Four bosons on a ring with two barriers

Four bosons (ħ = m = 1) move in the continuum on a ring of circumference 12, with −6 ≤ x ≤ 6, in the potential v(x) = 0.2χ[−3.25, −2.75] + 0.5χ[2.75, 3.25], where χ is 1 on its interval and 0 elsewhere. They have the softened dipolar repulsion w(r) = 1/(r² + 0.5625)^(3/2) along the chord r = (12/π)|sin(πΔx/12)|. E is the lowest level without flux. What does a flux Φ of half a quantum do?

Bounds, including those on w and one-particle levels, are rounded outwards (lower ones down, upper ones up). Gaps come from the printed numbers.

The lowest one-particle levels are:
Φ | orbital | free wavenumber | energy to first order in v | certified at least
0 | 1 | 0 | 0 + 0.029 | 0.023
0 | 2, 3 | ±(1/6)π | 0.137 + 0.029 ± 0.029 | 0.137, 0.190
0 | 4, 5 | ±(1/3)π | 0.548 + 0.029 ± 0.028 | 0.549, 0.605
½ | 1, 2 | ±(1/12)π | 0.034 + 0.029 ± 0.012 | 0.049, 0.066
Dropping w gives E ≥ 4 × 0.023 = 0.092, and w ≥ w(12/π) ≥ 0.016 for each of six pairs raises that to 0.188.

A preliminary trial state gives E ≤ 1.12. Bazley's inequality w ≥ P[P(w + c)⁻¹P]⁻¹P − c holds for any projection P and shift c > 0. If P keeps the orbital products with energy under the cutoff 1.12 + 6c, all others stay at or above 1.12, and a finite matrix gives the bound. Projected singly, the pairs in the orbitals (1,1,1,1), even or odd under exchange, would trade means for harmonic means:
pair | number | ⟨w⟩ | 1/⟨1/(w + 0.05)⟩ − 0.05
(1,1) even | 6 | 0.314 | 0.063
First order is about 0.092 + 6 × 0.314 ≈ 1.976. The cutoff 1.42 keeps 46 states and gives 0.859. The best trial state's main configurations in the first eight orbitals have these uncertified weights.
orbitals | energy | in that matrix's lowest state | in the best trial state
(1,1,1,1) | 4 × 0.023 = 0.092 | 0.5984 | 0.5147
(1,1,2,2) | 2 × 0.023 + 2 × 0.137 = 0.320 | 0.1428 | 0.1169
(1,1,3,3) | 2 × 0.023 + 2 × 0.190 = 0.426 | 0.1039 | 0.0966
(1,2,3,4) | 0.023 + 0.137 + 0.190 + 0.549 = 0.899 | 0.0411 | 0.0553
(1,1,4,4) | 2 × 0.023 + 2 × 0.549 = 1.144 | 0.0165 | 0.0278
(1,1,1,3) | 3 × 0.023 + 0.190 = 0.259 | 0.0286 | 0.0277
(1,2,2,5) | 0.023 + 2 × 0.137 + 0.605 = 0.902 | 0.0182 | 0.0247
all others | – | 0.0505 | 0.1363

Rayleigh–Ritz gives upper bounds, and gaps are relative to w's effect, 0.965.
c | cutoff | states | lower | upper | gap | time
0.05 | 1.42 | 46 | 0.85 | 1.21 | 37% | 0.13 s
0.2 | 2.32 | 114 | 0.97 | 1.12 | 16% | 0.16 s
0.5 | 4.12 | 321 | 1.034 | 1.063 | 3.0% | 0.29 s
1 | 7.12 | 848 | 1.0523 | 1.0573 | 0.52% | 1.0 s
At the fixed cutoff 4.12, c = 0.025 gives 0.994, c = 0.25 gives 1.024, c = 0.5 gives 1.034 and c = 0.55 gives only the omitted states' 4.12 − 6 × 0.55 = 0.82. Altogether 1.0523 ≤ E ≤ 1.0573.

The same method encloses the other state.
state | bound without w | main orbitals and weight | lower | upper | minus E
lowest level at Φ = ½ | 0.196 | (1,1,2,2), 32% | 1.1662 | 1.1708 | [0.1089, 0.1185]
The flux raises the ground state by between 0.1089 and 0.1185.

Other repulsions give:
w | ground state at Φ = 0 | at Φ = ½ | shift
0.1/(r² + 0.5625)^(3/2) | [0.2553, 0.2565] | [0.3777, 0.3806] | [0.1212, 0.1253]
0.25/(r² + 0.5625)^(3/2) | [0.4391, 0.4452] | [0.5645, 0.5707] | [0.1193, 0.1316]
0.5/(r² + 0.5625)^(3/2) | [0.680, 0.693] | [0.803, 0.815] | [0.110, 0.135]
1.5/(r² + 0.5625)^(3/2) | [1.3290, 1.3368] | [1.4371, 1.4442] | [0.1003, 0.1152]